Proving Temple's hypothesis for ¹Σ⁺, ³Σ⁺ and ³Π in two electrons on charges 1, 1/2 and 1/2 (line, R = 2 bohr)

Two electrons move in the continuum around fixed point charges: X(1), X(2) and X(3) lie on a line in that order, with spacing R, where R = 2. In atomic units Ĥ = h₁ + h₂ + 1/r₁₂, with h = −∇²/2 − 1/r_X(1) − (1/2)/r_X(2) − (1/2)/r_X(3). Energies omit the Coulomb energy among the centres, (1/4)/2 + (1/2)/2 + (1/2)/4 = 0.5. The point group is C∞v, of whose rotations about the z axis only multiples of 45° are used to sort the states. In each of the sectors ¹Σ⁺ (totally symmetric), ³Σ⁺ and ³Π (transforming like x), the levels are E₀ ≤ E₁ ≤ …, with each multiplet counted once. How much repulsion must a bound on E₁ keep for Temple's inequality to bound E₀?

Bounds are rounded outwards (lower ones and ρ down, upper ones up). Gaps and widths come from the printed numbers, and the gaps are rounded up.

For a normalized ψ of K symmetrized correlated Gaussians, λ = ⟨Ĥ⟩ is an upper bound and r = (Ĥ − λ)ψ is the residual. If λ < ρ ≤ E₁, then (Ĥ − E₀)(Ĥ − ρ) ≥ 0, which gives Temple's E₀ ≥ λ − ‖r‖²/(ρ − λ). Even with half its kinetic energy, h is certified to stay above −1.45. So with T the electrons' kinetic energy and any s > 0, Ĥ + c ≥ (T + s)/2 for c = 2.9 + s/2. Dividing the product by Ĥ + c discounts the residual's short wavelengths, and gives the weighted bound E₀ ≥ λ − μ(ρ + c)/(ρ − λ) for a certified μ ≥ 2⟨r|(T + s)⁻¹|r⟩. Both norms are rounded up far enough to cover the rounding of λ.

The states of h below −0.096 are counted by the eigenvalues above 1 of its Birman–Schwinger kernel. Expanding that in 1518 Sturmians, with a bound on the rest, shows that eigenvalue number 31 is at most 0.97, so there are only 30: 10×σ + 6×π + 3×δ + φ. Gaussian orbitals |i⟩ approximate those, and 3×σ + 2×π more allow for correlation. Bounds on their residuals prove h ≥ Σ eᵢ|i⟩⟨i| − 0.096(1 − P), where P projects on all 37. These are the main ones used below, with their radius about the centre of charge, their mean inverse distance from each kind of centre (which shows where they sit) and their e:

orbital | √⟨r²⟩ | ⟨1/r_X(1)⟩ | ⟨1/r_X(2)⟩ | ⟨1/r_X(3)⟩ | e
1σ | 1.92 | 0.94 | 0.63 | 0.31 | −0.9054
2σ | 2.72 | 0.48 | 0.56 | 0.59 | −0.5818
1π | 3.63 | 0.34 | 0.35 | 0.27 | −0.3800
3σ | 4.80 | 0.30 | 0.33 | 0.25 | −0.3276
4σ | 4.8 | 0.31 | 0.28 | 0.33 | −0.2718
5σ | 6.5 | 0.21 | 0.22 | 0.22 | −0.2307
2π | 5.6 | 0.22 | 0.22 | 0.23 | −0.2267
3π | 8.0 | 0.17 | 0.18 | 0.15 | −0.1857
6σ | 9.5 | 0.15 | 0.17 | 0.14 | −0.1657
7σ | 10 | 0.15 | 0.14 | 0.16 | −0.1435
8σ | 9.0 | 0.14 | 0.13 | 0.14 | −0.1304
4π | 9.2 | 0.13 | 0.13 | 0.13 | −0.1285
5π | 11 | 0.12 | 0.12 | 0.13 | −0.1261
6π | 14 | 0.10 | 0.11 | 0.09 | −0.1094

Without repulsion a configuration has its bare energy, the sum of its e. A state with an electron outside P is only known to lie above −0.9054 − 0.096 = −1.0014, a ceiling on every bound from these orbitals. Bazley's projection restores part of the repulsion: by Cauchy–Schwarz, 1/r₁₂ is at least the operator that is (Q r₁₂ Q)⁻¹ on a set Q of configurations and 0 elsewhere, so that replacement lowers every level. A bound is set either by an eigenvalue of the matrix inside Q or by something left outside. Q starts from the lowest two configurations. Each later step adds the lowest one outside if that holds the bound down, and otherwise the one that gains most at that step. The first few give a certificate: with their bare energies D on a diagonal and a rounded matrix M ≥ Q r₁₂ Q, completing squares in D + M⁻¹ − x leaves as many negative ones as there are eigenvalues below x. That is done with the exact M⁻¹ and shown rounded, without terms under 0.0005, and rounding M and x can leave it a little below the table's row for the same configurations. The conclusions use each table's last row, and not these short certificates. Each table also shows how far below λ the two bounds on E₀ fall with that ρ, rounded up.

¹Σ⁺ has 13·14/2 (σ⊗σ) + 8·9/2 (π⊗π) + 3·4/2 (δ⊗δ) + 1·2/2 (φ⊗φ) = 134 configurations. With K = 256 (47 s), λ = −1.3179403, ‖r‖² = 0.00447, s = 1, c = 3.4 and μ = 1.13×10⁻⁶.

added to Q | its bare energy | ρ set by | ρ | ρ − λ | Temple gap | weighted gap
nothing |  | 1σ 2σ | −1.488 | −0.1700597 | no bound | no bound
(1σ)² | −0.9054 − 0.9054 = −1.8108 | Q's matrix | −1.354 | −0.0360597 | no bound | no bound
1σ 2σ | −0.9054 − 0.5818 = −1.4872 | 1σ 3σ | −1.233 | 0.0849403 | 0.0527 | 0.0000289
1σ 3σ | −0.9054 − 0.3276 = −1.2330 | 1σ 4σ | −1.178 | 0.1399403 | 0.0320 | 0.0000180
1σ 4σ | −0.9054 − 0.2718 = −1.1772 | (2σ)² | −1.164 | 0.1539403 | 0.0291 | 0.0000165
(2σ)² | −0.5818 − 0.5818 = −1.1636 | 1σ 5σ | −1.137 | 0.1809403 | 0.0248 | 0.0000142
1σ 5σ | −0.9054 − 0.2307 = −1.1361 | Q's matrix | −1.120 | 0.1979403 | 0.0226 | 0.0000131
all 134 |  | Q's matrix | −1.106 | 0.2119403 | 0.0211 | 0.0000123

In this order it takes two configurations to lift ρ above λ. For the first three, with x = −1.115:

rows of M | rows of M⁻¹, to four decimals | diagonal of D + M⁻¹ − x
2.20  −0.41  0.53 | 0.4771  0.0585  −0.0483 | −0.2187
−0.41  2.88  −0.56 | 0.0585  0.3629  0.0378 | −0.0093
0.53  −0.56  4.56 | −0.0483  0.0378  0.2295 | 0.1115

The quadratic form is about −0.219(v₁ − 0.268v₂ + 0.221v₃)² + 0.122(v₃ + 0.203v₂)² + 0.0013v₂². Outside Q nothing is below 1σ 4σ at −1.1772, so E₁ ≥ −1.1772.

³Σ⁺ has 13·12/2 (σ⊗σ) + 8·7/2 (π⊗π) + 3·2/2 (δ⊗δ) = 109 configurations. With K = 256 (38 s), λ = −1.1965014, ‖r‖² = 0.00430, s = 1, c = 3.4 and μ = 1.69×10⁻⁶.

added to Q | its bare energy | ρ set by | ρ | ρ − λ | Temple gap | weighted gap
nothing |  | 1σ 3σ | −1.233 | −0.0364986 | no bound | no bound
1σ 2σ | −0.9054 − 0.5818 = −1.4872 | Q's matrix | −1.214 | −0.0174986 | no bound | no bound
1σ 3σ | −0.9054 − 0.3276 = −1.2330 | 1σ 4σ | −1.178 | 0.0185014 | 0.233 | 0.0002030
1σ 4σ | −0.9054 − 0.2718 = −1.1772 | 1σ 5σ | −1.137 | 0.0595014 | 0.0723 | 0.0000643
1σ 5σ | −0.9054 − 0.2307 = −1.1361 | 1σ 6σ | −1.072 | 0.1245014 | 0.0346 | 0.0000317
1σ 6σ | −0.9054 − 0.1657 = −1.0711 | 1σ 7σ | −1.049 | 0.1475014 | 0.0292 | 0.0000270
1σ 7σ | −0.9054 − 0.1435 = −1.0489 | 1σ 8σ | −1.036 | 0.1605014 | 0.0268 | 0.0000249
all 109 |  | Q's matrix | −1.021 | 0.1755014 | 0.0246 | 0.0000230

In this order it takes two configurations to lift ρ above λ. For the first three, with x = −1.02:

rows of M | rows of M⁻¹, to four decimals | diagonal of D + M⁻¹ − x
3.66  −0.38  −0.46 | 0.2790  0.0231  0.0265 | −0.1882
−0.38  4.72  −0.12 | 0.0231  0.2139  0.0074 | 0.0009
−0.46  −0.12  4.94 | 0.0265  0.0074  0.2051 | 0.0479

The quadratic form is about −0.188(v₁ − 0.123v₂ − 0.141v₃)² + 0.0516(v₃ + 0.206v₂)² + 0.0016v₂². Outside Q nothing is below 1σ 5σ at −1.1361, so E₁ ≥ −1.1361.

³Π has 13·8 (σ⊗π) + 8·3 (π⊗δ) + 3·1 (δ⊗φ) = 131 configurations. With K = 256 (72 s), λ = −1.029280, ‖r‖² = 0.00656, s = 1, c = 3.4 and μ = 3.34×10⁻⁶. This ψ also reaches ³Φ, which Bazley's bound puts above −1.0014.

added to Q | its bare energy | ρ set by | ρ | ρ − λ | Temple gap | weighted gap
nothing |  | 1σ 2π | −1.133 | −0.103720 | no bound | no bound
1σ 1π | −0.9054 − 0.3800 = −1.2854 | 1σ 3π | −1.092 | −0.062720 | no bound | no bound
1σ 2π | −0.9054 − 0.2267 = −1.1321 | 1σ 4π | −1.034 | −0.004720 | no bound | no bound
1σ 3π | −0.9054 − 0.1857 = −1.0911 | 1σ 4π | −1.034 | −0.004720 | no bound | no bound
1σ 4π | −0.9054 − 0.1285 = −1.0339 | 1σ 5π | −1.032 | −0.002720 | no bound | no bound
1σ 5π | −0.9054 − 0.1261 = −1.0315 | 1σ 6π | −1.015 | 0.014280 | 0.460 | 0.000558
1σ 6π | −0.9054 − 0.1094 = −1.0148 | ceiling | −1.002 | 0.027280 | 0.241 | 0.000294

In this order it takes five configurations to lift ρ above λ. For the first five, with x = −0.968:

rows of M | rows of M⁻¹, to four decimals | diagonal of D + M⁻¹ − x
3.96  −0.36  −0.93  0.00  −0.11 | 0.2616  0.0169  0.0313  0.0006  0.0061 | −0.0558
−0.36  5.60  0.29  −0.54  −1.52 | 0.0169  0.1880  −0.0039  0.0100  0.0265 | 0.0239
−0.93  0.29  7.69  0.04  −0.34 | 0.0313  −0.0039  0.1342  −0.0010  0.0041 | 0.0111
0.00  −0.54  0.04  8.98  0.46 | 0.0006  0.0100  −0.0010  0.1121  −0.0034 | 0.0462
−0.11  −1.52  −0.34  0.46  10.65 | 0.0061  0.0265  0.0041  −0.0034  0.0980 | 0.0345

The quadratic form is about −0.0558(v₁ − 0.303v₂ − 0.560v₃ − 0.010v₄ − 0.109v₅)² + 0.0462(v₄ + 0.219v₂ − 0.016v₃ − 0.073v₅)² + 0.0349(v₅ + 0.831v₂ + 0.213v₃)² + 0.0270(v₃ − 0.018v₂)² + 0.0027v₂². Outside Q nothing is below 1σ 6π at −1.0148, so E₁ ≥ −1.0148.

Below, E₀ is enclosed by λ and the smallest gap. Separate Ritz calculations bound E₁ from above. The width of E₀'s enclosure is given relative to the ionization energy (the ion's ground energy, from a separate trial function, less this level's upper bound: −0.905 + 1.317 = 0.412 for ¹Σ⁺, −0.905 + 1.196 = 0.291 for ³Σ⁺, −0.905 + 1.029 = 0.124 for ³Π).

sector | leading configurations of E₀ → E₁ (uncertified) | E₀ | width | E₁ | E₁ − E₀
¹Σ⁺ | (1σ)² (78%) → 1σ 2σ (57%) | [−1.3179526, −1.3179403] | 0.0030% | [−1.106, −1.093] | [0.211, 0.225]
³Σ⁺ | 1σ 2σ (93%) → 1σ 3σ (67%) | [−1.1965244, −1.1965014] | 0.0079% | [−1.021, −1.019] | [0.175, 0.178]
³Π | 1σ 1π (75%) → not identified | [−1.029574, −1.029280] | 0.24% | [−1.002, −0.963] | [0.027, 0.067]

The second Ritz value of ψ's Gaussians, −0.959 in ³Π, is above E₁ and would be a false ρ. The lowest triplet is ³Σ⁺, as the same methods give ³Π ≥ −1.029574 and at least −1.0014 in every other sector.